Bounds on the charge gap of an acyclic C₁₂H₁₄ non-Kekulé diradical in the Hubbard model

The molecule is C₁₂H₁₄, with the SMILES [CH2]C([CH2])=CC(C=C)=CC(=C)C=C. Its 12 carbons, numbered in that order, have one π orbital each, and the 11 bonds are 1–2–3, 4–5–6–7, 8–9–10, 11–12, 2–4, 5–8 and 9–11. The Hamiltonian is H = −t Σ hᵢⱼ + U Σ nᵢ↑nᵢ↓, where hᵢⱼ = Σσ (c†ᵢσ cⱼσ + h.c.) hops along a bond. Here t = 1 and U = 3, so energies are in units of t.

E(N) is the lowest energy of this finite lattice model with N π electrons and any spin. We bound Δ = E(13) + E(11) − 2E(12), the model's ionization energy less its electron affinity.

Bounds are rounded outwards (lower ones down, upper ones up). Differences and percentages come from the printed numbers.

The Hückel levels are ±2.151, ±1.797, ±1.463, ±0.825, ±0.567 and 0 (twice), so 12 free electrons leave an open shell, with two in the two orbitals at 0. The graph is bipartite, so particle–hole symmetry gives E(13) = E(11) + 3.

energy | N = 11 | N = 12 | N = 13 | second difference
free electrons | −13.606 | −13.606 | −13.606 | 0.000
least interaction energy | 0 | 0 | 3 | 3
best determinant found (upper bounds) | −7.172 | −6.408 | −4.172 | 1.472
Lanczos vector (upper bounds) | −8.404 | −7.443 | −5.404 | 1.078

The Lanczos vectors have spins 1/2, 1 and 1/2. To prove Δ > 0, lower bounds on E(11) and E(13) must add up to more than 2×(−7.443) = −14.886. For each N we minimize ⟨H⟩ over moments for which ⟨A†B⟩ is a positive semidefinite matrix and ⟨A†(Σnᵢ − N)⟩ = 0, averaging over the symmetry (1↔3), and verify the dual solution in interval arithmetic. For N = 11 and 13 every multiplet has a member with total Sᶻ = ½, so that is fixed too. Rung 0 draws A and B from 1, cᵢσ, nᵢ, nᵢ↑nᵢ↓, cᵢ↑cᵢ↓ and the spins Sᵢ, and each later rung adds a family, all together with adjoints, spin-rotated images and i ↔ j.

rung | added | most moments | seconds | E(11) ≥ | E(12) ≥ | E(13) ≥ | Δ ≥ | Δ ≤
0 | – | 758 | 1.7 | −13.607 | −13.607 | −10.607 | −9.328 | 13.406
1 | nᵢ↓cᵢ↑ on the 12 atoms | 1092 | 2.4 | −9.382 | −8.350 | −6.382 | −0.878 | 2.892
2 | Sᶻᵢcⱼ↑ + S⁻ᵢcⱼ↓ on the 11 bonds | 2198 | 14 | −8.842 | −7.813 | −5.842 | 0.202 | 1.818
3 | Sᶻᵢcₖ↑ + S⁻ᵢcₖ↓ on the 13 pairs i, k two bonds apart | 4359 | 85 | −8.665 | −7.621 | −5.665 | 0.556 | 1.434

Rung 2 is the first to prove Δ > 0. By the last, 12 electrons are favoured over both 11 and 13 for every chemical potential between −7.443 + 8.665 = 1.222 and −5.665 + 7.443 = 1.778. Rung 3 shows that the determinants' 1.472 is too high. The last brackets on the three energies are 0.261, 0.178 and 0.261 wide, which makes that on Δ 0.878 wide, or 81% of the trial states' |Δ|.

Rung 2 gives these bounds when it is told less about the sector.

rung 2 with | E(11) ≥ | E(12) ≥ | E(13) ≥ | Δ ≥ | Δ ≤
no condition on Sᶻ | −8.878 | −7.813 | −5.878 | 0.130 | 1.818
only ⟨Σnᵢ⟩ = N | −8.878 | −7.813 | −5.878 | 0.130 | 1.818

These are some of the last rung's uncertified moments, with the symmetry-averaged trial states' in brackets.

moment | N = 11 | N = 12 | N = 13
⟨n₁⟩ | 0.927 (0.949) | 1.000 (1.000) | 1.073 (1.051)
⟨n₂⟩ | 0.912 (0.938) | 1.000 (1.000) | 1.088 (1.062)
⟨n₄⟩ | 0.867 (0.812) | 1.000 (1.000) | 1.133 (1.188)
⟨n₅⟩ | 0.886 (0.878) | 1.000 (1.000) | 1.114 (1.122)
⟨n₆⟩ | 0.960 (0.972) | 1.000 (1.000) | 1.040 (1.028)
⟨n₇⟩ | 0.948 (0.957) | 1.000 (1.000) | 1.052 (1.043)
⟨n₈⟩ | 0.860 (0.804) | 1.000 (1.000) | 1.140 (1.196)
Σ⟨nᵢ↑nᵢ↓⟩ | 1.033 (1.142) | 1.364 (1.395) | 2.033 (2.142)

For other values of U rung 2 gives:

U | E(11) | E(12) | E(13) | Δ ≥ | trial Δ | Δ ≤
1 | [−11.530, −11.424] | [−11.198, −11.080] | [−10.530, −10.424] | 0.100 | 0.312 | 0.548
2 | [−9.989, −9.716] | [−9.289, −9.039] | [−7.989, −7.716] | 0.100 | 0.646 | 1.146
4 | [−7.976, −7.404] | [−6.672, −6.221] | [−3.976, −3.404] | 0.490 | 1.634 | 2.536
8 | [−6.010, −5.205] | [−4.035, −3.572] | [1.990, 2.795] | 3.124 | 4.734 | 5.660
16 | [−4.604, −3.752] | [−2.157, −1.863] | [11.396, 12.248] | 10.518 | 12.222 | 12.810